Is there a gap in a four-state chain with the moves 03 ↔ 21 and 13 ↔ 22 ↔ 31?

Each site of an infinite chain has the states |0⟩, |1⟩, |2⟩, |3⟩, and H = Σhᵢ, where hᵢ acts on 2 consecutive sites as P₁ + P₂, with orthogonal projectors on
P₁: 3|03⟩ − 2|21⟩
P₂: |13⟩ − 2|22⟩ + |31⟩
Bound Δ, the infimum of the positive spectrum over all finite defects and domain walls between zero-energy states.

All bounds are rounded outwards (lower ones down, upper ones up). The percentage width comes from the printed bounds, as does the percentage after “at least”, which is rounded down.

The moves conserve the count N(1) + 2N(2) + 3N(3). Up to period 3, the repeating patterns on which no term acts are 0, 1, 3, 01, 02, 23, 001, 002, 011, 012, 023 and 233.

Upper bounds. H maps a finite defect in such patterns only to other shapes and positions of it, and any positive level among these is at least Δ (z is the Bloch phase per step, tried at ±1). A search of hundreds of defects for low levels gave these examples:
- …333 1 333… and …333 22 333… form a closed class, which travels in steps of 1. On it 6H = [[2+z+z⁻¹,−2−2z⁻¹], [−2−2z,4]]. At z = −1 there is 1 zero mode, and the next level is 2/3.
- …000 13 000…, …000 22 000…, …000 31 000… and …000 211 000… form a closed class, which stays in place. On it 78H = [[13,−26,13,0], [−26,52,−26,0], [13,−26,67,−36], [0,0,−36,24]]. Here there are 2 zero modes, and the next level is (26 − √78)/26 ≤ 0.6604.
- …000 33323 000… belongs to a closed class of 14 shapes, which stays in place. Here there are 6 zero modes, and the next level is at most 0.1705.
- …000 1 3232… reaches more than 1000 shapes. Keeping 3, 10, 40, 200, 1000 of them, always adding the narrowest neighbour (widths up to 2, 5, 17, 81, 401), and minimizing ⟨H²⟩/⟨H⟩, which ignores zero modes, gives Δ ≤ 0.252, 0.175, 0.142, 0.137, 0.137.

On 3 sites, h₁+h₂ splits the strings on which it acts into connected classes:
003 021 (and 4 more with this spectrum): [[9,−6], [−6,4]]/13, eigenvalues 0, 1
013 022 031 211: [[13,−26,13,0], [−26,52,−26,0], [13,−26,67,−36], [0,0,−36,24]]/78, characteristic polynomial x²(26x² − 52x + 23), eigenvalues 0 (×2), (26 − √78)/26, (26 + √78)/26
033 132 213 222 231 312: [[54,0,−36,0,0,0], [0,13,0,−26,0,13], [−36,0,37,−26,13,0], [0,−26,−26,104,−26,−26], [0,0,13,−26,13,0], [0,13,0,−26,0,13]]/78, characteristic polynomial x³(x − 1)(117x² − 234x + 59), eigenvalues 0 (×3), (39 − √754)/39, 1, (39 + √754)/39
113 122 131 203 221 311: [[13,−26,13,0,0,0], [−26,52,−26,0,0,0], [13,−26,26,0,−26,13], [0,0,0,54,−36,0], [0,0,−26,−36,76,−26], [0,0,13,0,−26,13]]/78, characteristic polynomial x³(x − 1)(468x² − 936x + 359), eigenvalues 0 (×3), (78 − √1417)/78, 1, (78 + √1417)/78
130 220 310: [[1,−2,1], [−2,4,−2], [1,−2,1]]/6, eigenvalues 0 (×2), 1
133 223 313 322 331: [[1,−2,1,0,0], [−2,4,−2,0,0], [1,−2,2,−2,1], [0,0,−2,4,−2], [0,0,1,−2,1]]/6, eigenvalues 0 (×3), 5/6, 7/6

A short certificate, checked exactly, is M = 0.27{h₁,h₂} + 0.48{h₂,h₃} + 0.25{h₃,h₄} + 0.6{h₁,h₃} + 0.4{h₂,h₄} + {h₁,h₄} + ΣᵢΣ_P aᵢ(P) Pᵢ ≥ 0, where h = ΣP:
projector | a₁, a₂, a₃, a₄ | 1 − Σa
P₁ | 0.2, 0.4, 0.25, 0.12 | 0.03
P₂ | 0.12, 0.36, 0.37, 0.12 | 0.03
The anticommutators have total weight 1 at each distance up to 3, as in H², and farther terms commute and have products ≥ 0. So the translates of M add up to at most H² − 0.03H, and Δ ≥ 0.03.

Lower bounds. Let εₘ be the least nonzero level of m consecutive terms with open ends. Terms more than 1 apart commute, so their products are ≥ 0, and ‖h‖ ≤ 1. Squaring the block and adding its translates, as Knabe did, then gives Δ ≥ (mεₘ − 1)/(m − 1), which no length below makes positive. Gosset and Mozgunov's weights j(m + 1 − j) on the terms give (35/32)(ε₅ − 1/7) at m = 5. More flexibly, a semidefinite program makes Σᵢⱼhᵢhⱼ/(m − |i − j|) − γΣhᵢ/m + Y⊗1 − 1⊗Y ≥ 0 on the block, where Y acts on the excited states of m − 1 terms, within each class of strings that they connect. Over all translates Y cancels and only distant products are missing, so H² ≥ γH and Δ ≥ γ.
m | largest matrix | εₘ ≥ | in the class of | Gosset–Mozgunov | unknowns in Y | γ | seconds
2 | 6 | 0.2959 | 033 | none | 2 | fails (≈ −0.38) | 0.01
3 | 18 | 0.2129 | 0332 | none | 24 | 0.0246 | 0.09
4 | 46 | 0.1797 | 01333 | none | 258 | 0.0932 | 0.4
5 | 132 | 0.1581 | 013332 | 0.0166 | 2750 | 0.101 | 7

What mattered at m = 4. Each version of that inequality is limited by a worst block state (uncertified), whose products at distance 0, 1, … add up to about the best γ, in units of its energy. With Y = 0 it has 6, 17, 44, 33% of its energy on successive terms, whereas Y forces equal shares.
version | % of its energy in the leading parts of h | products by distance | γ
Y = 0 | P₂: 81, P₁: 19 | 1.000, −1.081, ≈0, ≈0 | none
no products beyond distance 1 | P₂: 96, P₁: 4 | 1.000, −1.137 | none
full | P₂: 90, P₁: 10 | 1.0000, −0.9629, 0.0557, 0.0006 | 0.0932

So 0.101 ≤ Δ ≤ 0.137, a width of 26% of the upper bound. The level ε₅ exceeds Δ by at least 15%.